Bottom of the lowest band, from local energies, in a body-centred tetragonal lattice with space group I4̄2m

A particle in the infinite continuum has H = −∇² + V, where

V = −2.5 C₁ + 5 C₂
C₁ = cos x cos z + cos y cos z
C₂ = sin x sin y sin 2z

The coordinates are the phases bᵢ·r of the conventional cell's reciprocal basis, so ∇² = ∂x² + ∂y² + 0.25∂z², with energies in units of ħ²b₁²/2m. Reciprocal vectors G = (h, j, l) have integer entries with h + j + l even, and |G|² = h² + j² + 0.25l². Bound the least energy E₀, which is measured from V's mean.

Bounds and percentage ranges are rounded outwards (lower limits down, upper ones up). Percentages come from the printed numbers.

Term by term V ≥ −(2.5×2 + 5×1) = −10, and subdividing the cell proves V ≥ v = −5.68. To improve on E₀ ≥ −5.68, write H = (∇ + ∇S)†·(∇ + ∇S) + ε, with S real and periodic. Here ε = V + ∇²S − |∇S|² is the local energy of exp(−S). The first term is nonnegative and annihilates exp(−S), so min ε ≤ E₀ ≤ max ε (Barta).

Build S from C₁ and C₂. Each symmetrized wave C below has −∇²C = tC, so its coefficient in ∇Cᵢ·∇Cⱼ is that in CᵢCⱼ times (tᵢ + tⱼ − t)/2.

wave | t | size at most
C₁ | 1.25 | 2
C₂ | 3 | 1
C₃ = cos 2z | 1 | 1
C₄ = cos x cos y | 2 | 1
C₅ = cos x cos y cos 2z | 3 | 1
C₆ = cos 2x + cos 2y | 4 | 2
C₇ = cos 4z | 4 | 1
C₈ = cos 2x cos 2z + cos 2y cos 2z | 5 | 2
C₉ = sin 2x sin y sin z + sin x sin 2y sin z | 5.25 | 2
C₁₀ = sin 2x sin y sin 3z + sin x sin 2y sin 3z | 7.25 | 2
C₁₁ = cos 2x cos 2y | 8 | 1
C₁₂ = cos 2x cos 4z + cos 2y cos 4z | 8 | 2
C₁₃ = cos 2x cos 2y cos 4z | 12 | 1

C₁² = 1/2 + (1/2) C₃ + C₄ + C₅ + (1/4) C₆ + (1/4) C₈, so |∇C₁|² = 5/8 + (3/8) C₃ + (1/4) C₄ − (1/4) C₅ − (3/16) C₆ − (5/16) C₈
C₁C₂ = (1/4) C₉ + (1/4) C₁₀, so ∇C₁·∇C₂ = −(1/8) C₉ − (3/8) C₁₀
C₂² = 1/8 − (1/8) C₆ − (1/8) C₇ + (1/8) C₁₁ + (1/8) C₁₂ − (1/8) C₁₃, so |∇C₂|² = 3/8 − (1/8) C₆ − (1/8) C₇ − (1/8) C₁₁ − (1/8) C₁₂ + (3/8) C₁₃

For S = s₁C₁ + s₂C₂, ε has mean −0.625 s₁² − 0.375 s₂², and its terms include C₁ times −2.5 − 1.25 s₁ and C₂ times 5 − 3 s₂.

The coefficients −2 and 5/3 would make ∇²S cancel V. Tuned for a term-by-term estimate, S = −0.14 C₁ + 0.91 C₂ gives
ε = −0.3227875 − 2.325 C₁ + 2.27 C₂ − 0.00735 C₃ − 0.0049 C₄ + 0.0049 C₅ + 0.1071875 C₆ + 0.1035125 C₇ + 0.006125 C₈ − 0.03185 C₉ − 0.09555 C₁₀ + 0.1035125 C₁₁ + 0.1035125 C₁₂ − 0.3105375 C₁₃.
The waves add up to at most 8.144 in size, so E₀ ≥ −8.47, which is no better than v.

Tuned for the true minimum, S = −0.77 C₁ + 0.91 C₂ gives
ε = −0.6811 − 1.5375 C₁ + 2.27 C₂ − 0.2223375 C₃ − 0.148225 C₄ + 0.148225 C₅ + 0.21468125 C₆ + 0.1035125 C₇ + 0.18528125 C₈ − 0.175175 C₉ − 0.525525 C₁₀ + 0.1035125 C₁₁ + 0.1035125 C₁₂ − 0.3105375 C₁₃.
At (0, 0, 0), ε ≈ −3.08, and subdivision proves −3.09 ≤ ε ≤ 3.1 everywhere.

Since min ε is concave in S, it can be maximized numerically, and then proved by subdivision. The listed waves join S in order of their terms' sizes in the last ε above. The shortfall is measured from the upper end of −2.5030 ≤ E₀ ≤ −2.5029, which Ritz's method and a Schur complement give in 635 fully symmetric functions (the ground state is positive, so it has that symmetry).

waves in S | rounded coefficients of C₁, C₂ | E₀ ≥ | relative shortfall | time
C₁ and C₂ | −0.77, 0.91 | −3.077 | 23% | 0.4 s
+ C₆, C₁₀ | −0.99, 1.1 | −2.925 | 17% | 1.7 s
+ C₈, C₉, C₁₃ | −1.0, 1.1 | −2.774 | 11% | 0.8 s
+ C₃, C₄, C₅, C₇, C₁₁, C₁₂ | −1.1, 1.1 | −2.645 | 5.7% | 0.8 s
+ 13 more from the previous row's ε | −1.2, 1.2 | −2.575 | 2.9% | 1.2 s

Add one wave to C₁ and C₂ and optimize again, for six of the eleven others. C₃ with a rounded coefficient of −0.12 gives E₀ ≥ −3.004 (removing 13% of the shortfall), C₆ with 0.018 gives −3.054 (4.0%), C₉ with −0.052 gives −3.018 (10%) and C₁₀ with −0.020 gives −3.027 (8.7%). C₈ and C₁₃ each remove little or nothing.

Second-order perturbation theory gives −2.5²×(1/2)/1.25 − 5²×(1/8)/3 ≈ −3.5417, which is provably too low, by 41% to 42% of |E₀|.